Quantum Max Cut on a graph with 10 vertices and 18 edges

On 10 qubits, hᵢⱼ = (1 − SWAPᵢⱼ)/2 projects on a singlet. Bound the top eigenvalue λ of Σ hᵢⱼ over the 18 edges 1–2, 1–3, 1–5, 2–3, 2–4, 3–4, 3–10, 4–5, 4–9, 4–10, 5–6, 6–7, 6–10, 7–8, 7–9, 8–9, 8–10, 9–10.

Bounds are rounded outwards (lower ones down, upper ones up). Percentages come from the printed bounds, and the share of λ that the matching achieves is rounded down.

Any state's score bounds λ from below. A maximum cut, {1,4,7,10} | {2,3,5,6,8,9}, misses 2–3, 4–10, 5–6, 8–9, and scores 14/2 as a product state. Singlets on the matching 1–2, 3–10, 4–9, 5–6, 7–8 leave 1/4 on the other edges, and score 5 + 13/4 = 8.25.

From above, a star of d edges has Σh ≤ (d+1)/2, so the positive parts of 2⟨h⟩ − 1 form a fractional matching. Its dual, yᵢ + yⱼ ≥ 1 with y = 1/2 on every vertex, gives λ ≤ (18 + 5)/2 = 11.5.

Squares of Hermitian operators are nonnegative, and expand by h² = h and {hᵢⱼ, hᵢₖ} = (hᵢⱼ + hᵢₖ − hⱼₖ)/2. Images are under (1 7)(2 8)(3 9)(4 10)(5 6).
  (2 − (h₁,₂ + h₁,₃ + h₁,₅))² = 4 − 2(h₁,₂ + h₁,₃ + h₁,₅) − 0.5(h₂,₃ + h₂,₅ + h₃,₅), weight 49, 2 images
  (5 − 3h₂,₄ − 2(h₃,₄ + h₄,₉) − (h₄,₅ + h₄,₁₀))² = 25 − 12h₂,₄ − 9(h₃,₄ + h₄,₉) − 5(h₄,₅ + h₄,₁₀) − 3(h₂,₃ + h₂,₉) − 1.5(h₂,₅ + h₂,₁₀) − (h₃,₅ + h₃,₁₀ + h₅,₉ + h₉,₁₀) − 2h₃,₉ − 0.5h₅,₁₀, weight 11, 2 images
  (9 − 4(h₂,₄ + h₃,₄ + h₄,₉) − 2(h₄,₅ + h₄,₁₀))² = 81 − 32(h₂,₄ + h₃,₄ + h₄,₉) − 18(h₄,₅ + h₄,₁₀) − 8(h₂,₃ + h₂,₉ + h₃,₉) − 4(h₂,₅ + h₂,₁₀ + h₃,₅ + h₃,₁₀ + h₅,₉ + h₉,₁₀) − 2h₅,₁₀, weight 5, 2 images
  (9 − 6h₁,₅ − 4(h₄,₅ + h₅,₆))² = 81 − 48h₁,₅ − 36(h₄,₅ + h₅,₆) − 12(h₁,₄ + h₁,₆) − 8h₄,₆, weight 4, 2 images
  (3 − 2(h₁,₂ + h₁,₃ + h₂,₃))² = 9 − 6(h₁,₂ + h₁,₃ + h₂,₃), weight 32, 2 images
The weighted sum is ≥ 0, with constant 2×49×4 + 2×11×25 + 2×5×81 + 2×4×81 + 2×32×9 = 2976. Dropping non-edges, each coefficient of −h should reach 290:
  1–2, 7–8: 49×2 + 32×6 = 290
  1–3, 7–9: 49×2 + 32×6 = 290
  1–5, 6–7: 49×2 + 4×48 = 290
  2–3, 8–9: 49×0.5 + 11×3 + 5×8 + 32×6 = 289.5, short by 0.5 each
  2–4, 8–10: 11×12 + 5×32 = 292
  3–4, 9–10: 11×9 + 11×1 + 5×32 + 5×4 = 290
  3–10, 4–9: 11×1 + 11×9 + 5×4 + 5×32 = 290
  4–5, 6–10: 11×5 + 5×18 + 4×36 = 289, short by 1 each
  4–10: 2×11×5 + 2×5×18 = 290
  5–6: 2×4×36 = 288, short by 2
Since h ≤ 1, λ ≤ (2976 + 5)/290 < 10.2794.

Diagonalization certifies 9.43442 ≤ λ ≤ 9.43443. Measured from the lower end, the stars are 22% off and these squares 9.0%. At level k of a hierarchy, a semidefinite program finds the best sum of squares of degree-k polynomials in Paulis or swaps:
  Pauli level 1 (25 moments): λ ≤ 13.2999, 41% off
  swap level 1 (355 moments): λ ≤ 9.6600, 2.4% off
  Pauli level 2 (355 moments, 0.2 s): λ ≤ 9.5317, 1.0% off
  swap level 1 plus products of two edges (1546 moments, 3 s): λ ≤ 9.43443, <0.001% off

Uncertified ⟨h⟩ at swap level 1 (in brackets, the top eigenstate), for one edge of each symmetry class: 0.64 (0.67) on 1–2, 0.52 (0.47) on 1–3, 0.68 (0.62) on 1–5, 0.28 (0.28) on 2–3, 0.63 (0.56) on 2–4, 0.47 (0.55) on 3–4, 0.59 (0.58) on 3–10, 0.55 (0.52) on 4–5, 0.31 (0.28) on 4–10, 0.65 (0.67) on 5–6. The relaxation puts 12.065 on the 36 pairs within {1…8,10}, where a total spin ≥ 1/2 allows (9 − 1)(9 + 3)/8 = 12. That constraint with its symmetry images gives 9.6571, closing 1% of the gap.

Total spin 5 scores 0. For each lower total spin S, the top eigenvalue, and its bound from swap level 1 with ⟨hS²⟩ = S(S+1)⟨h⟩ imposed:
  S = 4, irrep [9,1], dimension 10 − 1 = 9: x/2 ≈ 3.380, where x⁴ − 16x³ + 87x² − 182x + 109 = 0; bound 3.397
  S = 3, irrep [8,2], dimension 45 − 10 = 35: 5.978; bound 6.149
  S = 2, irrep [7,3], dimension 120 − 45 = 75: 7.746; bound 8.126
  S = 1, irrep [6,4], dimension 210 − 120 = 90: 9.224; bound 9.389
  S = 0, irrep [5,5], dimension 252 − 210 = 42: 9.434; bound 9.602
Only S = 0 has a bound reaching λ.

By the printed squares alone, the matching achieves 8.25/10.2794 ≥ 80.2% of λ.